Effective mass along ∇z from the ground state's density, in a tetragonal lattice with space group P4/mcc

In the infinite continuum, H = −∇² + (∇²√ρ)/√ρ has ground state √ρ, where

ρ = 1 − 0.2 C₁ − 0.6 C₂
C₁ = cos x + cos y
C₂ = sin 2x sin y cos z − sin x sin 2y cos z

The coordinates are the phases of the reciprocal basis vectors, in which ∇² = ∂x² + ∂y² + 1.5∂z². For small k along ∇z the lowest band is φ|k|². Bound φ = m/m*, which is also a mean-field condensate's superfluid fraction at this density.

Bounds are rounded outwards (lower ones down, upper ones up). Percentages come from the printed numbers.

For periodic u, the state √ρ exp(iκ(z + u)) has energy κ²J, where J = ⟨ρ|∇(z + u)|²⟩ is a mean over the cell. The best u is exact to order κ², so φ = min J/1.5. Subdividing the cell proves 0.06 ≤ ρ ≤ 1.94, so φ ≥ 0.06. By Cauchy–Schwarz, any conserved current also gives a lower bound. A uniform one gives φ ≥ 1/⟨1/ρ⟩ ≥ 0.81, and straight streamlines (Leggett) the mean of each line's harmonic mean, φ ≥ 0.88. At fixed z, ρ averages to 1, so no u(z) improves on φ ≤ 1.

Any u has a residual r = ∇·ρ∇(z + u), and correcting it would lower J by exactly ⟨r (−∇·ρ∇)⁻¹ r⟩. Replacing ρ there by its extremes puts the minimum between J − R/0.06 and J − R/1.94, where R = ⟨r (−∇²)⁻¹ r⟩. These nine waves are needed, with −∇²f = tf:

wave | t | mean square
f₁ = sin 2x sin y sin z − sin x sin 2y sin z | 6.5 | 1/4
f₂ = sin 2z | 6 | 1/2
f₃ = cos x cos y sin 2z | 8 | 1/8
f₄ = cos 2x sin 2z + cos 2y sin 2z | 10 | 1/2
f₅ = sin 3x sin y sin z − sin x sin 3y sin z | 11.5 | 1/4
f₆ = cos 3x cos y sin 2z + cos x cos 3y sin 2z | 16 | 1/4
f₇ = cos 4x sin 2z + cos 4y sin 2z | 22 | 1/2
f₈ = cos 3x cos 3y sin 2z | 24 | 1/8
f₉ = cos 4x cos 2y sin 2z + cos 2x cos 4y sin 2z | 26 | 1/4

∇z·∇C₁ = 0 and ∇z·∇C₂ = −1.5 f₁. So u = 0 has r = 0.9 f₁ and R = 0.9²×(1/4)/6.5 ≈ 0.03115, giving 0.653 ≤ φ ≤ 0.990, which gains nothing from below. Next vary u in f₁.

−∇·(C₁∇f₁) = (17/4) f₅
−∇·(C₂∇f₁) = (3/4) f₂ − f₃ − (5/8) f₄ + 2 f₆ − (11/8) f₇ − 3 f₈ + (13/8) f₉

With coefficient c₁, J = 1.5 − 0.45 c₁ + 1.625 c₁². Near its minimum, u = 0.14 f₁ has J ≈ 1.4689 and
r = −0.01 f₁ + 0.063 f₂ − 0.084 f₃ − 0.0525 f₄ + 0.119 f₅ + 0.168 f₆ − 0.1155 f₇ − 0.252 f₈ + 0.1365 f₉.
Then R ≈ 0.00214 (its largest parts being 21% from f₆, 15% from f₈ and 15% from f₂), so 0.955 ≤ φ ≤ 0.979. The best u has the symmetry of ∇z·∇ρ, and all such waves up to a cutoff give:

symmetrized waves in u | J/1.5 ≤ | φ ≥ | φ ≤ | width/(1 − φ) | time
2 with t ≤ 6.5 | 0.980 | 0.958 | 0.979 | 93% | 0.8 ms
5 with t ≤ 10 | 0.979 | 0.960 | 0.979 | 84% | 0.7 ms
11 with t ≤ 16 | 0.979 | 0.967 | 0.978 | 49% | 0.6 ms
25 with t ≤ 26.5 | 0.9776 | 0.9754 | 0.9776 | 9.7% | 0.8 ms
56 with t ≤ 46 | 0.97744 | 0.97674 | 0.97742 | 3.0% | 1 ms
125 with t ≤ 74.5 | 0.97739 | 0.97722 | 0.97738 | 0.71% | 14 ms
275 with t ≤ 126 | 0.977364 | 0.977337 | 0.977363 | 0.11% | 9 ms
501 with t ≤ 185 | 0.9773604 | 0.9773550 | 0.9773602 | 0.023% | 31 ms

So 1.0231642 ≤ m*/m ≤ 1.0231697. Second order in ρ − 1 gives 1 − 0.03115/1.5, which is provably too high, by about 8.3% of 1 − φ. Along ∇x, φ lies in [0.9390, 0.9393], so that direction is heavier.

Changing the modulation gives:

ρ | second order | certified φ
1 − 0.1 C₁ − 0.3 C₂ | 0.9948 | [0.9947, 0.9948]
1 − 0.6 C₂ | 0.9792 | [0.9776, 0.9777]
1 − 0.2 C₁ | 1 | 1